The ground-state spin of Fe₁₆ as a 16-site fragment of the kagome lattice

Sites 1, 2, 3, 5…10, 12…16 are Fe³⁺ (s = 5/2); sites 4, 11 are Fe²⁺ (s = 2). H = Σ J Sᵢ·Sⱼ over 24 bonds (model values, cm⁻¹):
J = 20 on 1–4, 3–4, 4–5, 4–8, 8–11, 10–11, 11–12, 11–15
J = 10 on 1–3, 2–5, 2–6, 5–6, 5–8, 6–7, 6–9, 7–9, 8–12, 9–13, 9–14, 10–15, 12–13, 12–16, 13–14, 13–16
Without diagonalizing, which total spin from 0 to 39 has the least energy E(S)? M is the total Sᶻ.

Bounds are rounded outwards (lower ones down, upper ones up). Differences and the percentage come from the printed bounds.

Lieb–Mattis fails on the loop 1–3–4–1, with its 3 antiferromagnetic bonds. A best collinear state turns 4, 6, 11, 13 down and frustrates 1–3, 2–5, 5–8, 7–9, 8–12, 9–14, 10–15, 12–16, for an energy −1800 + 2×500 = −800 and |M| = 21. Others tie with it at |M| = 1, 6, 11 and 16. A matrix-product state certifies E(4) ≤ −1116.6. Any sector with a lower bound above that is out.

Split H − 50M into solvable pieces, whose minima add up to a lower bound. S(A) sums the spins on the sites A, and a ⊗ b → c gives the sizes of two spins and of their sum. M′ is a piece's own M:
  10 S₄·S(1,3,5,8) is least at 2 ⊗ 10 → 8: 10×(−22) = −220; likewise S₁₁·S(8,10,12,15)
  5 S(1,3,4)² − 30M′ is least at spin 2: 5×6 − 30×2 = −30; likewise S(10,11,15)²
  5 S(2,5,6)² − 25M′ is least at spin 3/2: 5×3.75 − 25×(3/2) = −18.75; likewise S(12,13,16)²
  5 S(4,5,8)² − 25M′ is least at spin 2: 5×6 − 25×2 = −20; likewise S(8,11,12)²
  5 S(6,7,9)² − 25M′ is least at spin 3/2: 5×3.75 − 25×(3/2) = −18.75; likewise S(9,13,14)²
Bonds in several pieces get their full J: 2×10 = 20 on 1–4, 4–5, 4–8 (and bonds equivalent by symmetry). The pieces' fields total 30 on 1, 3, 10, 15; 25 on 2, 7, 14, 16; 30 + 25 = 55 on 4, 11; 2×25 = 50 on 5, 6, 8, 9, 12, 13. The field missing or in excess on single spins costs at most 4×20×(5/2) + 4×25×(5/2) + 2×5×2 = 470. Subtract the squares' s(s+1) terms, 995. The sum is −2×220 − 2×30 − 2×18.75 − 2×20 − 2×18.75 − 470 − 995 = −2080, so at M = S, E(S) ≥ −2080 + 50S. That reaches −1116.6 at S ≈ 19.27, and excludes S ≥ 20.

A moment bound minimizes ⟨H⟩ requiring only ⟨O†O⟩ ≥ 0 for spin polynomials O of a given degree, and that S² acts as S(S+1) in the moments used. Optimality adds two facts about a sector's lowest state: ⟨[H, Sᵢ·Sⱼ×Sₖ]⟩ = 0, and ⟨[O, [H, O]]⟩ ≥ 0 for O = Σ c Sᵢ·Sⱼ. Certified bounds on E(S) (costs are for S = 4), with a dash where one wasn't run:
S | multiplets | degree 1 (50 moments, <0.1 s) ≥ | degree 2 (2363, 6 s) ≥ | + optimality (2363, 10 s) ≥ | trial ≤
0 | 1.2×10⁹ | −1345.0 | −1141.7 | −1136.5 | −1111.6
1 | 3.6×10⁹ | −1351.4 | −1145.4 | −1140.3 | −1115.2
2 | 5.8×10⁹ | −1354.1 | −1147.5 | −1142.6 | −1115.8
3 | 7.6×10⁹ | −1355.0 | −1148.5 | −1143.9 | −1115.7
4 | 9.0×10⁹ | −1355.1 | −1149.0 | −1144.5 | −1116.6
5 | 9.9×10⁹ | −1355.1 | −1149.3 | −1144.8 | −1116.2
6 | 1.0×10¹⁰ | −1355.1 | −1149.3 | −1144.8 | −1115.9
7 | 1.0×10¹⁰ | −1355.1 | −1149.1 | −1144.5 | −1115.9
8 | 9.8×10⁹ | −1355.1 | −1148.3 | −1143.6 | −1115.9
9 | 9.1×10⁹ | −1355.1 | −1146.3 | −1141.6 | −1116.4
10 | 8.1×10⁹ | −1355.1 | −1142.7 | −1138.2 | −1116.5
11 | 7.0×10⁹ | −1355.1 | −1137.1 | −1132.9 | −1112.5
12 | 5.9×10⁹ | −1355.1 | −1129.5 | −1125.6 | −1107.6
13 | 4.8×10⁹ | −1354.3 | −1119.8 | −1116.2 | –
14 | 3.8×10⁹ | −1351.5 | −1108.0 | – | –
15 | 2.9×10⁹ | −1346.6 | −1093.9 | – | –
16 | 2.1×10⁹ | −1339.6 | −1077.3 | – | –
17 | 1.5×10⁹ | −1330.6 | −1057.7 | – | –
18 | 1.1×10⁹ | −1318.9 | −1034.1 | – | –
19 | 7.3×10⁸ | −1303.8 | −1006.4 | – | –
The spins not listed are already excluded.

Degree 1 removes none; degree 2 removes S = 14 to 19; optimality removes S = 13. E(4) is enclosed to 27.9 cm⁻¹ (2.5% of 1116.6). The bounds don't decide among S = 0 to 12. The trial energy for S = 10 is level with that for 4 to within rounding, and E(10) is enclosed to 21.7.

Uncertified mean ⟨Sᶻᵢ⟩ at M = S = 4 in the last relaxation (trial state in brackets): 1.21 (1.15) on {1,3,10,15}, −0.47 (−0.39) on {2,16}, −1.22 (−1.32) on {4,11}, 0.66 (0.70) on {5,12}, −0.20 (−0.29) on {6,13}, −0.31 (−0.44) on {7,14}, 1.74 (2.18) on {8}, 0.48 (0.68) on {9}. Over all sites they add up to M, apart from rounding.